Band minimum with Raman-type spin–orbit coupling, in a rectangular lattice with plane group pm

A spin-½ particle in the infinite plane has H = p² + 1.5 p₁σy + 0.4 σz + V, where p₁ and p₂ are the components of −i∇ along ∇x and across it (on the side of ∇y), and

V = 0.6 C₁ − 0.5 C₂ + 0.8 C₃
C₁ = cos y
C₂ = sin y
C₃ = cos x sin y

The coordinates are the phases bᵢ·r of the cell's reciprocal basis, so ∇² = ∂x² + 2∂y², with energies in units of ħ²b₁²/2m. Reciprocal vectors G = (h, j) have integer entries, and |G|² = h² + 2j². Bound its least energy E₁ over all Bloch vectors. Γ is the point k = 0.

Bounds are rounded outwards (lower ones down, upper ones up), and squared distances are rounded up. Percentages come from the printed numbers.

Term by term V ≥ −(0.6×1 + 0.5×1 + 0.8×1) = −1.9, and subdividing the cell proves V ≥ v = −1.44. First bound E₀, the least energy of p² + V, whose eigenfunction is positive and so fully symmetric.

function | t = p² | mean square
f₁ = 1 | 0 | 1
f₂ = cos y | 2 | 1/2
f₃ = sin y | 2 | 1/2
f₄ = cos x sin y | 3 | 1/4
f₅ = cos 2y | 8 | 1/2
f₆ = sin 2y | 8 | 1/2
f₇ = cos x sin 2y | 9 | 1/4

C₁f₁ = f₂
C₂f₁ = f₃
C₃f₁ = f₄
Vf₁ = 0.6 f₂ − 0.5 f₃ + 0.8 f₄
C₁f₂ = (1/2) f₁ + (1/2) f₅
C₂f₂ = (1/2) f₆
C₃f₂ = (1/2) f₇
Vf₂ = 0.3 f₁ + 0.3 f₅ − 0.25 f₆ + 0.4 f₇

Orthogonal to f₁ and f₂, p² + V ≥ t + v ≥ 1 − 1.44 = −0.44. So E = −0.441 is a lower bound if the Schur complement of p² + V − E on f₁ and f₂ is nonnegative. Each other function lowers that by at most the product of its couplings over t + v − E, which leaves [[a, b], [b, c]], with
a = 0.441 − 0.125/1.001 − 0.16/2.001 ≥ 0.2361
c = 1.2205 − 0.07625/7.001 − 0.04/8.001 ≥ 1.2046
b = 0.3
As a > 0 and ac ≥ b², E₀ ≥ −0.441. From above, f₁ + u f₂ has energy (0.6 u + u²)/(1 + 0.5 u²), and u = −0.29 gives E₀ ≤ −0.086. More functions give −0.2037 ≤ E₀ ≤ −0.2036.

Without V the least energy is min [p² − √(2.25 p² + 0.16)] = −2281/3600, so E₁ ≥ −2.074. Multiplying the minimizing spinor plane wave by that eigenfunction gives E₁ ≤ E₀ − 2281/3600 ≤ −0.837. Completing squares, H = (p₁ + 0.75σy)² + p₂² − 0.5625 + 0.4σz + V. A gauge field, even a matrix one, can't bring the kinetic energy below that of the spinor's modulus, so this diamagnetic inequality gives E₁ ≥ E₀ − 0.5625 − 0.4 ≥ −1.167. Or give a share s of p² to the spin terms and the rest to V, and add the two parts' least energies. These rows include the best of s = 0.1, 0.2, …, 0.9:

s | spin part ≥ | lattice part ≥ | E₁ ≥
0.5 | −1.161 | −0.387 | −1.548
0.7 | −0.854 | −0.563 | −1.417
0.9 | −0.689 | −0.898 | −1.587

V's symmetries, with the spin turned to match and time reversed for each reflection, leave 1/2 of the zone, a quadrilateral with corners X = (1/2, 0), X′ = (−1/2, 0), S = (1/2, 1/2) and S′ = (−1/2, 1/2). Keep 86 spinor waves, and use H ≥ p² − 1.5 |p| − 1.84 on the rest, with |p| ≥ |G| − max |k|, in a Schur complement at energy 0.8, to get a lower matrix. Cut the domain into cells, and let μ be the lower matrix's least eigenvalue at k, which is at most the lowest band there. For any point c, μ − |k − c|² is concave in k, so its least value at the corners bounds the whole cell. With rounded entries, eight triangles give E₁ ≥ −0.903:

corners | μ there | c | squared distance to c | least difference
(0, 0), X′, (0, 1/4) | −0.805, −0.851, −0.736 | (−0.3, 0.06) | 0.098, 0.048, 0.163 | −0.903
(0, 1/4), X′, (−1/2, 1/4) | −0.736, −0.851, −0.778 | (−0.33, 0.09) | 0.161, 0.046, 0.081 | −0.897
(0, 1/4), (−1/2, 1/4), S′ | −0.736, −0.778, −0.683 | (−0.29, 0.28) | 0.086, 0.046, 0.141 | −0.824
(0, 1/4), (0, 1/2), S′ | −0.736, −0.648, −0.683 | (−0.21, 0.36) | 0.069, 0.084, 0.124 | −0.807
(0, 1/4), S, (0, 1/2) | −0.736, −0.683, −0.648 | (0.21, 0.36) | 0.069, 0.124, 0.084 | −0.807
X, (0, 0), (0, 1/4) | −0.851, −0.805, −0.736 | (0.3, 0.06) | 0.048, 0.098, 0.163 | −0.903
X, (1/2, 1/4), (0, 1/4) | −0.851, −0.778, −0.736 | (0.33, 0.09) | 0.046, 0.081, 0.161 | −0.897
(1/2, 1/4), S, (0, 1/4) | −0.778, −0.683, −0.736 | (0.29, 0.28) | 0.046, 0.141, 0.086 | −0.824

Ritz's value at about (−0.336, 0), found by the bisection below, gives E₁ ≤ −0.854342. The slack is the distance to the best upper bound, as a share of E₀ − E₁ ≈ 0.651. Now bisect the worst cell repeatedly, each half keeping its parent's bound if that is better. Here the corner values and distances aren't rounded.

method | E₁ ≥ | slack | time
diamagnetic | −1.167 | 48% | –
sharing, s = 0.7 | −1.417 | 86% | –
two triangles | −1.156 | 46% | 14 ms
eight triangles | −0.899 | 6.9% | 82 ms
30 triangles | −0.8555 | 0.18% | 0.3 s
120 triangles | −0.854371 | 0.0045% | 1.2 s

So −0.854371 ≤ E₁ ≤ −0.854342. At Γ the band is at least −0.805, so the minimum isn't there. The spin terms gain between 1.02 and 1.03 times what they do without V. At other couplings:

spin–orbit terms times | E₀ − E₁ | without V | a near-best k
0.5 | [0.408, 0.409] | 0.400 | (0, 0)
1 | [0.650, 0.651] | 0.634 | (−0.34, 0)
1.5 | [1.300, 1.301] | 1.297 | (0.10, 0)